Building the Kantorovich potential of three electrons on 11 sites of a triangular lattice

A finite lattice model has three electrons, at most one per site. Along two unit vectors at 60°, the sites are A (3,0), B (5,0), C (1,1), D (2,1), E (3,1), F (4,1), G (0,2), H (2,2), J (0,3), K (1,3), L (2,3):

      A   B
   C D E F
  G   H
   J K L

The Coulomb pair energy 36/r is rounded to w = 36, 21, 18, 14, 12, 10, 10, 8 at squared distances r² = 1, 3, 4, 7, 9, 12, 13, 19. The mean occupations are ρ = A 0.3, B 0.3, C 0.2, D 0.3, E 0.4, F 0.2, G 0.3, H 0.3, J 0.4, K 0.2, L 0.1. A plan is a mixture of configurations (lists of occupied sites) with these means, and V is the least mean repulsion of any plan. No quantum state with these occupations has less.

The pair energies are
   B  C  D  E  F  G  H  J  K  L
A 18 21 36 36 21 14 21 12 14 14
B    10 14 21 36  8 14  8 10 12
C       36 18 12 36 21 21 18 14
D          36 18 21 36 18 21 18
E             36 14 36 14 18 21
F                10 21 10 14 18
G                   18 36 21 14
H                      21 36 36
J                         36 18
K                            36

Given any potential u on the sites, call a configuration's repulsion minus its sum of u its net energy. If c is the lowest of the 165 net energies, averaging gives V ≥ c + Σ u_i ρ_i. Start from u = 0. The lowest configuration is BGL, so V ≥ c = 8 + 12 + 14 = 34.

If every lowest configuration has at most k electrons in a set S, but ρ(S) > k, raising u on S by δ gains δ(ρ(S) − k), until a fuller configuration ties. Each step scans many sets for an S with a large gain. It lists the configurations that are lowest, then one that ties with them soonest and its present net energy.
1. S = DEFH has ρ = 1.2 but gets none from BGL. BDJ has 1 there, at 40, so δ = 6. Now u = (0, 0, 0, 6, 6, 6, 0, 6, 0, 0, 0), c = 34, V ≥ 41.2.
2. S = ACDEGHJK has ρ = 2.4 but gets at most 2 from BDJ, BGH, BGL, DFJ. AGH has 3 there, at 53 − 6 = 47, so δ = 13. Now u = (13, 0, 13, 19, 19, 6, 13, 19, 13, 13, 0), c = 8, V ≥ 46.4.
3. S = DEHL has ρ = 1.1 but gets 1 from AGH, BDJ, BGH, CEJ, DFJ, EGK. DEJ has 2 there, at 68 − 19 − 19 − 13 = 17, so δ = 9. Now u = (13, 0, 13, 28, 28, 6, 13, 28, 13, 13, 9), c = −1, V ≥ 47.3.
4. S = ABEF has ρ = 1.2 but gets 1 from AGH, BDJ, BGH, CEJ, DEJ, DFJ, EGH, EGK, EGL. BEG has 2 there, at 43 − 28 − 13 = 2, so δ = 3. Now u = (16, 3, 13, 28, 31, 9, 13, 28, 13, 13, 9), c = −4, V ≥ 47.9.
5. S = ABFKL has ρ = 1.1 but gets at most 1 from AGH, BDJ, BEG, BEJ, BGH, CEJ, DEJ, DFJ, EGH, EGK, EGL. BDK has 2 there, at 45 − 3 − 28 − 13 = 1, so δ = 5. Now u = (21, 8, 13, 28, 31, 14, 13, 28, 13, 18, 14), c = −9, V ≥ 48.4.
6. S = ABCFL has ρ = 1.1 but gets at most 1 from AGH, BDJ, BDK, BEG, BEJ, BGH, DFJ, EGK, EGL. AGL has 2 there, at 42 − 21 − 13 − 14 = −6, so δ = 3. Now u = (24, 11, 16, 28, 31, 17, 13, 28, 13, 18, 17), c = −12, V ≥ 48.7.
7. S = C has ρ = 0.2 but gets none from AGH, AGL, BDJ, BDK, BDL, BEG, BEJ, BGH, DFJ, EGL. CEK has 1 there, at 54 − 16 − 31 − 18 = −11, so δ = 1. Now u = (24, 11, 17, 28, 31, 17, 13, 28, 13, 18, 17), c = −12, V ≥ 48.9.

The lowest configurations can now be mixed into ρ, and such a plan attains the bound:
probability | configuration | repulsion | sum of u
0.3 | AGH | 14 + 21 + 18 = 53 | 65
0.2 | BEJ | 21 + 8 + 14 = 43 | 55
0.2 | DFJ | 18 + 18 + 10 = 46 | 58
0.1 | BDK | 14 + 10 + 21 = 45 | 57
0.1 | CEK | 18 + 18 + 18 = 54 | 66
0.1 | CEL | 18 + 14 + 21 = 53 | 65
Hence V = 0.3·53 + 0.2·43 + 0.2·46 + 0.1·45 + 0.1·54 + 0.1·53 = 48.9, which is 38.44 below the mean field, Σ_{i<j} w_ij ρ_i ρ_j = 87.34. Relative to that 38.44, the gap was 39% initially, 6.5% after step 2, 2.6% after step 4 and 0.52% after step 6.

An error in the potential leaves the bound valid, at this price:
change | a lowest configuration | change in c | change in Σ u_i ρ_i | loss
u_E + 5 | BEG | −5 | 2 | 3
u_E − 5 | AGH | 0 | −2 | 2
u_A + 5 | AGH | −5 | 1.5 | 3.5
u_A − 5 | BDJ | 0 | −1.5 | 1.5
u_D + 5 | BDJ | −5 | 1.5 | 3.5
u_D − 5 | AGH | 0 | −1.5 | 1.5
u_H + 5 | AGH | −5 | 1.5 | 3.5
u_H − 5 | AGL | 0 | −1.5 | 1.5